A two-electron Si quantum dot in a magnetic field

Two electrons move in a continuous plane with ħω₀ = 0.5 meV of parabolic confinement and a perpendicular field of 2 T. Si is modelled by one band with m* = 0.19, dielectric constant 11.7 and |g*| = 2, taking 1 hartree = 27211.4 meV and μ_B = 0.057884 meV/T as exact. Is the ground state a singlet or a triplet?

Bounds on ε, on energies and on the fields at which levels change order are rounded outwards (lower ones down, upper ones up). Percentages come from the printed bounds.

In meV, ½ħω_c = 0.057884 × 2/0.19 = 0.6093053, ħω = √(0.5² + 0.6093053²) = 0.7881960, and the effective hartree is 27211.4 × 0.19/11.7² = 37.76876. So the relative motion is p² + r²/4 + λ/r with λ = √(37.76876/0.7881960) = 6.922281. If λ/r raises its lowest level of angular momentum m by ε, the energy is 0.7881960(2 + m + ε) − 0.6093053m, less 2 × 0.057884 × 2 = 0.231536 for the triplets of odd m. Only m ≥ 0 can win.

In the free state, Bazley gives ε ≥ min(λ/⟨r⟩, 2), and first order ε ≤ λ⟨r⟩/(2m + 1). The tangent 1/r ≥ 3/2a − r²/2a³ leaves an oscillator.
m | ⟨r⟩ | Bazley | a | tangent | first order
0 | √(π/2) | 2.000 | 2.5 | 4.1534 + 1(√0.1139 − 1), so 3.490 | 8.676
1 | (3/2)√(π/2) | 2.000 | 2.7 | 3.8457 + 2(√0.2966 − 1), so 2.934 | 4.338
2 | (15/8)√(π/2) | 2.000 | 3 | 3.4611 + 3(√0.4872 − 1), so 2.555 | 3.254
3 | (35/16)√(π/2) | 2.000 | 3.2 | 3.2448 + 4(√0.5775 − 1), so 2.284 | 2.712
4 | (315/128)√(π/2) | 2.000 | 3.5 | 2.96669 + 5(√0.67709 − 1), so 2.080 | 2.373
5 | (693/256)√(π/2) | 2.000 | 3.7 | 2.8063 + 6(√0.7267 − 1), so 1.921 | 2.136
6 | (3003/1024)√(π/2) | 1.883 | 4 | 2.5959 + 7(√0.7837 − 1), so 1.792 | 1.958

Now let f be that state times n powers of r. Rayleigh–Ritz gives upper bounds, and the inner projection λ/r ≥ λ|g⟩⟨g|r|g⟩⁻¹⟨g|, on the functions g = (free Hamiltonian − energy)f, gives lower ones.
m | at λ = 0 | simple bounds | n = 8
0 | 1.576 | [4.327, 8.415] | [4.87014, 4.87015]
1 | 1.524 | [3.836, 4.943] | [4.17647, 4.17648]
2 | 1.934 | [3.948, 4.499] | [4.17344, 4.17345]
3 | 1.882 | [3.681, 4.020] | [3.84152, 3.84153]
4 | 2.292 | [3.931, 4.163] | [4.05126, 4.05127]
5 | 2.239 | [3.815, 3.923] | [3.84683, 3.84684]
6 | 2.650 | [4.133, 4.194] | [4.13781, 4.13782]
The tangent at a = 4.2 puts m = 7 above 3.926 even with the Zeeman term, and rises by about 0.10 for each further m. So the ground state is the m = 3 triplet, with the m = 4 singlet 0.20973 to 0.20975 meV higher. Of the listed m, the simple bounds would leave m = 1, 3 and 5 open.

The first five m have these energies at other fields, where a higher m may lie lower.
B (T) | ħω | λ | m = 0 | m = 1 | m = 2 | m = 3 | m = 4
0 | √(0.25 + 0²) = 0.5000 | 8.691 | [3.444, 3.445] | [3.524, 3.525] | [3.735, 3.736] | [4.031, 4.032] | [4.381, 4.382]
0.5 | √(0.25 + 0.1523263²) = 0.5226885 | 8.501 | [3.562, 3.563] | [3.436, 3.437] | [3.565, 3.566] | [3.667, 3.668] | [3.941, 3.942]
1 | √(0.25 + 0.3047²) = 0.5855 | 8.032 | [3.882, 3.883] | [3.560, 3.561] | [3.629, 3.630] | [3.566, 3.567] | [3.797, 3.798]
3 | √(0.25 + 0.91396²) = 1.0418 | 6.021 | [6.035, 6.036] | [4.988, 4.989] | [4.952, 4.953] | [4.395, 4.396] | [4.632, 4.633]
4 | √(0.25 + 1.2186²) = 1.3172 | 5.355 | [7.239, 7.240] | [5.851, 5.852] | [5.803, 5.804] | [5.046, 5.047] | [5.332, 5.333]
6 | √(0.25 + 1.828²) = 1.895 | 4.464 | [9.621, 9.622] | [7.577, 7.578] | [7.546, 7.547] | [6.423, 6.424] | [6.842, 6.843]

These selected pairs of levels provably change order:
m | n | between (T) | width/upper end | time
0 and 1 | 2 | not resolved | – | –
0 and 1 | 3 | 0.01 and 1.10 | 99% | 0.43 s
0 and 1 | 4 | 0.133 and 0.195 | 32% | 0.35 s
0 and 1 | 6 | 0.19130 and 0.19131 | 0.0052% | 0.17 s
1 and 3 | 8 | 1.01602 and 1.01603 | 0.00098% | 0.24 s
1 and 2 | 8 | 1.93925 and 1.93926 | 0.00052% | 0.31 s